Building a superpotential for a Coulomb potential with a Gaussian core, one function at a time

In the continuum in three dimensions, H = −½∇² + V(r) in atomic units, with V(r) = −1/r + 2e^(−r²). Bound the lowest level E with ℓ = 0 and with ℓ = 1 by factorizing H. Errors are relative to the binding energy.

Bounds are rounded outwards (lower ones down, upper ones up). Errors come from the printed numbers, unless stated otherwise.

For ℓ = 0 and any φ(r), let A = d/dr − 1/r + φ. On reduced radial functions H = ½A†A + L, where L = V + ½(φ′ + 2φ/r − φ²), so E ≥ inf L (Barta), as A†A ≥ 0. If the solution of Au = 0 has a finite norm and energy, it gives the upper bound ⟨L⟩. Maximizing inf L is a convex problem. Of 27 candidate terms, each step adds the one that does best and can be rounded and proved in interval arithmetic, with near ties going to the shorter formula. A few of the others, picked by rank, are compared with it, using unrounded and uncertified optima. The tables give each step's bounds, L at a few radii, and the time to round and prove the lower bound. Errors are measured from the middle of the node count's interval.

1. Alone, 1/√r leaves an error of 68%. Using 1/(2 + r) instead would make it about the same, and using e^(−0.2r) instead would make it 1.2 times as large. With φ = 0.5/√r, L = 0.375/r^(3/2) − 1.125/r + 2e^(−r²) ≥ −0.395, tightest at r ≈ 1.9. Here u = r exp(−√r).
2. Adding e^(−0.5r) removes 70% of the error. That gain would be 74% as large with r e^(−0.01r²), 70% with r e^(−0.1r) and under 1% with 1/r. With φ = 1.94/√r − 2.5e^(−0.5r), L = 1.455/r^(3/2) − 2.8818/r − 2.5e^(−0.5r)/r + 4.85e^(−0.5r)/√r + 0.625e^(−0.5r) − 3.125e^(−r) + 2e^(−r²) ≥ −0.282, tightest at r ≈ 2.0 and 5.6. Here u = r exp(−3.88√r − 5e^(−0.5r)).
3. Adding 1/(1 + r) removes 17% of the error. That gain would be 37% as large with r e^(−0.04r²), 19% with e^(−0.2r) and 3.8% with 1/r. With φ = 0.7/√r − 3.9e^(−0.5r) + 3.9/(1 + r), L = 0.525/r^(3/2) − 1.245/r + 3.9/(r(1 + r)) − 2.73/(√r (1 + r)) − 3.9e^(−0.5r)/r + 2.73e^(−0.5r)/√r + 0.975e^(−0.5r) − 9.555/(1 + r)² + 15.21e^(−0.5r)/(1 + r) − 7.605e^(−r) + 2e^(−r²) ≥ −0.274, tightest at r ≈ 1.8 and 5.8.

A validated node count gives −0.23472 < E < −0.23471.
step | lower | error | upper | error | L(0.5) | L(1.7) | L(2.9) | L(4.6) | L(8) | time
1 | −0.395 | 68% | −0.141 | 40% | 0.368 | −0.381 | −0.312 | −0.207 | −0.124 | 10 ms
2 | −0.282 | 20% | −0.207 | 12% | −0.052 | −0.270 | −0.258 | −0.276 | −0.260 | 40 ms
3 | −0.274 | 17% | −0.2304 | 1.8% | −0.092 | −0.271 | −0.231 | −0.262 | −0.248 | 60 ms

Refitting without one term multiplies the final unrounded error by 1.0 (1/√r), 2.6 (e^(−0.5r)) and 1.2 (1/(1 + r)). At step 2 the dual optimum (uncertified), the lowest-energy distribution that these terms can't rule out, puts probabilities 0.04, 0.72 and 0.24 at r ≈ 0.302, 1.95 and 5.64. Its ⟨r⟩ ≈ 2.77 and ⟨V⟩ ≈ −0.439 compare with the true 3.15 and −0.332.

For ℓ = 1, L = V + ½(φ′ + 4φ/r − φ²).

1. Alone, a constant leaves an error of 7.4%. Using 1/(20 + r) instead would make it 2.2 times as large, and using e^(−0.05r) instead would make it 2.5 times as large. With φ = 0.5, L = 2e^(−r²) − 0.125 ≥ −0.125, tightest at r = ∞. Here u = r² exp(−0.5r).

A validated node count gives −0.11640 < E < −0.11639.
step | lower | error | upper | error | L(1) | L(3.2) | L(5.2) | L(7.9) | L(10) | time
1 | −0.125 | 7.4% | −0.1112 | 4.5% | 0.6108 | −0.1249 | −0.1250 | −0.1250 | −0.1250 | 5 ms

These factorizations alone put the excitation energy between 0.105 and 0.163.